Moment hierarchy for the spin-1/2 Heisenberg model on the J₁–J₂–J₃ honeycomb lattice, J = (1, 0.3, 0.3)

Spins 1/2 sit on the infinite J₁–J₂–J₃ honeycomb lattice. Its 2D cell has two sites (A1, A2), and A2(−1,0) is A2 shifted by (−1,0) cells. Each cell's twelve bonds form three symmetry classes:
class 1, J₁ = 1: A1–A2, A1–A2(−1,0), A1–A2(0,−1) (first neighbours, making a connected net)
class 2, J₂ = 0.3: A1–A1(1,0), A1–A1(0,1), A1–A1(1,−1), A2–A2(1,0), A2–A2(0,1), A2–A2(1,−1) (second neighbours, making separate nets)
class 3, J₃ = 0.3: A1–A2(1,−1), A1–A2(−1,1), A1–A2(−1,−1) (third neighbours, making separate nets)
H = Σ J Sᵢ·Sⱼ counts each bond once, with ħ = 1. Bound the ground-state energy per site, e.

Bounds and proved ranges are rounded outwards (lower ends down, upper ends up), and a tiny safety margin can shift even round values. Gaps and percentages come from the printed numbers.

Let c₁, c₂, c₃ be the means of ⟨S·S⟩ over each class. Then e = 1.5 c₁ + 0.9 c₂ + 0.45 c₃. Squares give a first bound. Their four-spin terms cancel by S×S = iS, and an unbonded pair is given its extreme S·S.
Let S be A1's spin, and L₁ the sum over A2, A2(−1,0), A2(0,−1), L₂ the sum over A1(1,0), A1(−1,0), A1(0,1), A1(0,−1), A1(1,−1), A1(−1,1) and L₃ the sum over A2(1,−1), A2(−1,1), A2(−1,−1). For U = −2.2 S − 0.5 L₁ − 0.04 L₂ − 0.11 L₃ + iS×(L₁ + 0.08 L₂ + 0.22 L₃) and V = 1.1 + S·(L₁ + 0.08 L₂ + 0.22 L₃),
  0 ≤ U†·U + V² = 4.84 + 6.8 S·L₁ + 0.6912 S·L₂ + 1.8392 S·L₃ + L₁² + 0.16 L₁·L₂ + 0.44 L₁·L₃ + 0.0064 L₂² + 0.0352 L₂·L₃ + 0.0484 L₃².
On average S·L₁ = 3c₁, S·L₂ = 6c₂, S·L₃ = 3c₃, L₁² = 2.25 + 6c₂, L₁·L₂ ≤ 1.5 + 6c₁ + 6c₃, L₁·L₃ ≤ 0.75 + 6c₂, L₂² ≤ 9 + 12c₂, L₂·L₃ ≤ 3 + 6c₁ and L₃² ≤ 3.75, so 21.5712 c₁ + 12.864 c₂ + 6.4776 c₃ ≥ −8.0047.
Multiplying by 0.06954 gives e ≥ −0.55665 + R, with the remainder R = −0.00007 c₁ + 0.00544 c₂ − 0.00046 c₃ (rounded away from zero). Since c₁ ≤ 1/4, c₂ ≥ −3/4 and c₃ ≤ 1/4, R ≥ −0.00422. So e ≥ −0.5609.

Any state bounds e from above. These repeat a unit along the given cell vectors, perhaps with commuting or disjoint gates on top, so that interval arithmetic can evaluate them on the infinite lattice.
optimized unit | repeated by | e ≤
two unentangled spins | (1,0) (0,1) | −0.2625 + 10⁻⁶
two spins with 12 commuting gates exp(−iθSᶻSᶻ), one a bond, in local axes | (1,0) (0,1) | −0.4248
one 16-site cluster | (3,−2) (1,2) | −0.4416
one 16-site cluster joined by three 4-site gates | (3,−2) (1,2) | −0.4587

The matrix ⟨P†Q⟩ over any list of operators is positive semidefinite in every state. A ground state averaged over symmetries keeps its energy, so entries can be equated under translations and 12 point operations, and many vanish or coincide by spin symmetries and time reversal. Optimizing over the remaining entries, or moments, is a semidefinite program, whose dual certificate is verified in interval arithmetic. The list is centred on A1, with 1 included, and reach is the sum of an operator's sites' distances from the centre, in bonds. For example, with A1, A2, A1(1,0) as sites 0 to 2, the matrix's real part, summed over components, includes
P \ Q | S₀ | S₁ | S₂ | iS₀×S₁ | iS₀×S₂
S₀ | 3/4 | c₁ | c₂ | −c₁ | −c₂
S₁ | c₁ | 3/4 | c₁ | c₁ | 0
S₂ | c₂ | c₁ | 3/4 | 0 | c₂
iS₀×S₁ | −c₁ | c₁ | 0 | 3/8 − (1/2)c₁ | (1/2)c₁
iS₀×S₂ | −c₂ | 0 | c₂ | (1/2)c₁ | 3/8 − (1/2)c₂

rung | operators added (how many) | moments | e ≥ | relative gap to −0.4587 | uncertified c₁, c₂, c₃ | seconds
1 | Sᵢ to reach 1 (13) | 7 | −0.7876 | 72% | −0.75, 0.75, −0.75 | <0.1
2 | Sᵢ to reach 3 (73) | 39 | −0.7876 | 72% | −0.75, 0.75, −0.75 | <0.1
3 | Sᵢ·Sⱼ on bonds to reach 2 (45) | 99 | −0.5256 | 15% | −0.37, 0.11, −0.14 | <0.1
4 | Sᵢ×Sⱼ on bonds to reach 3 (111) | 439 | −0.5019 | 9.4% | −0.38, 0.12, −0.11 | 0.6
5 | rank-2 SᵢSⱼ on bonds to reach 2 (45) | 439 | −0.5017 | 9.4% | −0.38, 0.13, −0.11 | 0.6
6 | products of spins two steps apart to reach 2 (171) | 1200 | −0.4960 | 8.1% | −0.37, 0.14, −0.14 | 2
7 | Sᵢ to reach 4 (121); Sᵢ·Sⱼ on bonds to reach 6 (357); rank-2 SᵢSⱼ on bonds to reach 6 (357); three-spin products to reach 2 (264) | 6516 | −0.4818 | 5.0% | −0.36, 0.14, −0.15 | 140
Rank 2 is the symmetric traceless part of the tensor product, and pairs two steps apart get all three products. Three-spin products live on connected triples, as Sᵢ(Sⱼ·Sₖ) and Sᵢ·(Sⱼ×Sₖ). The levels of a bond require −c₂ ≥ −0.25, but rungs 1 and 2 have −0.75 and −0.75. Rung 3 has −0.11.

Starting from rung 6's −0.4960, each group of operators is either dropped or extended by one shell, and the extensions' gains were used to choose rung 7:
operators | e ≥ if dropped | next reach (how many) | moments | e ≥ if extended
Sᵢ | −0.5022 | 4 (121) | 1225 | −0.4958
Sᵢ·Sⱼ on bonds | −0.4991 | 3 (111) | 1461 | −0.4956
Sᵢ×Sⱼ on bonds | −0.5035 | 4 (165) | 1708 | −0.4959
rank-2 SᵢSⱼ on bonds | −0.4961 | 3 (111) | 1461 | −0.4958
products of spins two steps apart | −0.5017 | 3 (495) | 2458 | −0.4952
three-spin products | absent | 2 (264) | 1805 | −0.4831
Dropping Sᵢ×Sⱼ on bonds costs most, 0.0075 or 20% of that rung's gap. Of the extensions that were run, that of three-spin products gains most, 0.0129 or 35% of that rung's gap. Adding Sᵢ·Sⱼ on bonds gained 0.262 at first, but only 0.0031 of that is lost by dropping them now.

Rung 7 raises the −0.5609 worked out above to −0.4818, with a separate certificate that isn't printed. So −0.4818 ≤ e ≤ −0.4587, which is 0.1962 to 0.2193 below the unentangled state's −0.2625. Diagonalizing 20 sites with periods (4,−2) (1,2) gives an uncertified −0.4798. Minimizing and maximizing a mean under rung 6 and e ≤ −0.4587 bounds it too.
symmetry-averaged mean | rung 7, uncertified | best trial state | proved range
c₁ | −0.363 | −0.353 | −0.381 to −0.302
c₂ | 0.143 | 0.149 | 0.008 to 0.213
c₃ | −0.149 | −0.142 | −0.257 to 0.016
S·S on A1–A2(1,0) (2 steps) | −0.087 | not run | −0.195 to 0.081
S·S on A1–A1(1,1) (2 steps) | 0.097 | not run | −0.093 to 0.188
S·S on A1–A2(1,1) (3 steps) | −0.113 | not run | −0.264 to 0.205
S·S on A1–A2(2,0) (3 steps) | −0.086 | not run | not run
S·S on A1–A2(2,1) (4 steps) | −0.091 | not run | not run

At other values of J₃, rung 6 and a state with commuting gates, its repeating unit and angles chosen afresh for each row, give these bounds, beside the rung's uncertified means:
J₃ | e ≥ | e ≤ | relative gap | c₁ | c₂ | c₃ | S·S on A1–A2(1,0)
−0.3 | −0.5113 | −0.4339 | 18% | −0.28 | −0.04 | 0.13 | 0.02
−0.1 | −0.4767 | −0.3855 | 24% | −0.29 | −0.02 | 0.09 | 0.04
0.1 | −0.4661 | −0.3804 | 23% | −0.34 | 0.06 | −0.04 | 0.02
0.5 | −0.5442 | −0.4817 | 13% | −0.37 | 0.17 | −0.19 | −0.10
0.7 | −0.6126 | −0.5551 | 10% | −0.34 | 0.19 | −0.26 | −0.14
1.1 | −0.7899 | −0.7302 | 8.2% | −0.29 | 0.19 | −0.32 | −0.16